A local energy with a node for a linear rotor in an axial field

(a) A linear rotor has H = L² + V with V = −cos θ − 4 cos²θ, in units of its rotational constant. E₀ < E₁ < … are its levels among functions of θ alone. Bound the excited level E₁.
(b) As in (a), with V = −6 cos θ − 4 cos²θ.

Bounds are rounded outwards (lower ones down, upper ones up). Gaps and percentages come from the rounded numbers as printed.

(a) Here ∇²ψ = ψ″ + ψ′ cot θ, with weight sin θ. With c = cos θ ∈ [−1, 1], V = −4c² − c.

Let ξ = P exp(−∫W dθ) have one node in 0 < θ < π. States that vanish at ξ's node form a subspace of codimension one, on which Barta's argument works on each side, so E₁ ≥ inf U with U = Hξ/ξ = V + div W − W² + (2WP′ − ∇²P)/P and div W = W′ + W cot θ. W is chosen to cancel the pole, and primes mean d/dθ.

Take P = c − 1/2 and W = (4c/3) sin θ. Then
  2WP′ − ∇²P = 8c³/3 − 2c/3 = (8c²/3 + 4c/3)(c − 1/2)
  V + div W − W² = 16c⁴/9 − 16c²/9 − c − 4/3
  U = 16c⁴/9 + 8c²/9 + c/3 − 4/3
  U + 11/8 = 16c⁴/9 + 8c²/9 + c/3 + 1/24 = (2/3)(c + 1/4)² + 16c⁴/9 + 2c²/9 ≥ 0
so E₁ ≥ −11/8 = −1.375.

Take P = c − 3/8 and W = (4c/5 + 3/22) sin θ. Then
  2WP′ − ∇²P = 8c³/5 + 3c²/11 + 2c/5 − 3/11 = (8c²/5 + 48c/55 + 8/11)(c − 3/8)
  V + div W − W² = 16c⁴/25 + 12c³/55 − 26879c²/12100 − 52c/55 − 1981/2420
  U = 16c⁴/25 + 12c³/55 − 7519c²/12100 − 4c/55 − 221/2420
  U + 29/100 = (16/25)(c² + 15c/88 − 1/2)² + (2c/55 + 117/3025) ≥ 0
so E₁ ≥ −29/100 = −0.29.

Upper bound. The eigenvalues of H on any two-dimensional subspace, its Ritz values, lie above E₀ and E₁ in turn. Take φ = 1 and the orthogonal χ = c. Matrix elements are taken as (g, Hh) = ∫(g′h′ + Vgh). Averaging over the normalized measure, ⟨cⁿ⁺²⟩/⟨cⁿ⟩ = (n + 1)/(n + 3) and odd moments vanish, so ⟨c²⟩ = 1/3 and ⟨c⁴⟩ = 1/5. Then
  (φ, Hφ) = ⟨−4c² − c⟩ = −4/3
  (φ, Hχ) = ⟨−4c³ − c²⟩ = −1/3
  (χ, Hχ) = ⟨−4c⁴ − c³ − c² + 1⟩ = −4/5 − 1/3 + 1 = −2/15
  ‖χ‖² = ⟨c²⟩ = 1/3
The Ritz values solve (E + 4/3)(E + 2/5) = 1/3, so E₀ ≤ −13/15 − √((7/15)² + 1/3) = −13/15 − 2√31/15 < −1.609 and E₁ ≤ −13/15 + √((7/15)² + 1/3) = 2√31/15 − 13/15 < −0.124.

So −0.290 ≤ E₁ ≤ −0.124, a gap of 9.7% of the spacing E₁ − E₀ (1.72). Numerically (uncertified) E₁ ≈ −0.2116. On the same scale the lower bounds −1.375 and −0.290 miss it by 68% and 4.6%, and the upper by 5.1%.

(b) With c = cos θ ∈ [−1, 1], V = −4c² − 6c.

Take P = c − 11/15 and W = (165/104) sin θ. Then
  2WP′ − ∇²P = 165c²/52 + 2c − 165/52 = (165c/52 + 225/52)(c − 11/15)
  V + div W − W² = −16039c²/10816 − 147c/52 − 27225/10816
  U = −16039c²/10816 + 9c/26 + 19575/10816
  U + 1/40 = −16039c²/10816 + 9c/26 + 99227/54080 = (c + 1)(19783/10816 − 16039c/10816) + 3/520 ≥ 0
so E₁ ≥ −1/40 > −0.03.

Take P = c − 3/4 and W = (3c/8 + 321/224) sin θ. Then
  2WP′ − ∇²P = 3c³/4 + 321c²/112 + 5c/4 − 321/112 = (3c²/4 + 24c/7 + 107/28)(c − 3/4)
  V + div W − W² = 9c⁴/64 + 963c³/896 − 48271c²/50176 − 3771c/896 − 121857/50176
  U = 9c⁴/64 + 963c³/896 − 10639c²/50176 − 699c/896 + 69887/50176
  U − 1 = (c + 1)[(c − 1/2)²(9c/64 + 851/896) + (1/8)(c − 3/4)² + (2925/50176 − 2211c/50176)] + 3/112 ≥ 0
so E₁ ≥ 1.

Upper bound. Take φ = 1 and the orthogonal χ = c. Averaging over the normalized measure, ⟨cⁿ⁺²⟩/⟨cⁿ⟩ = (n + 1)/(n + 3) and odd moments vanish, so ⟨c²⟩ = 1/3 and ⟨c⁴⟩ = 1/5. Then
  (φ, Hφ) = ⟨−4c² − 6c⟩ = −4/3
  (φ, Hχ) = ⟨−4c³ − 6c²⟩ = −2
  (χ, Hχ) = ⟨−4c⁴ − 6c³ − c² + 1⟩ = −4/5 − 1/3 + 1 = −2/15
  ‖χ‖² = ⟨c²⟩ = 1/3
The Ritz values solve (E + 4/3)(E + 2/5) = 12, so E₀ ≤ −13/15 − √((7/15)² + 12) < −4.36 and E₁ ≤ −13/15 + √((7/15)² + 12) = √2749/15 − 13/15 < 2.63.

So 1.00 ≤ E₁ ≤ 2.63, a gap of 24% of the spacing E₁ − E₀ (6.93). Numerically (uncertified) E₁ ≈ 1.394. On the same scale the lower bounds −0.03 and 1.00 miss it by 21% and 5.7%, and the upper by 18%.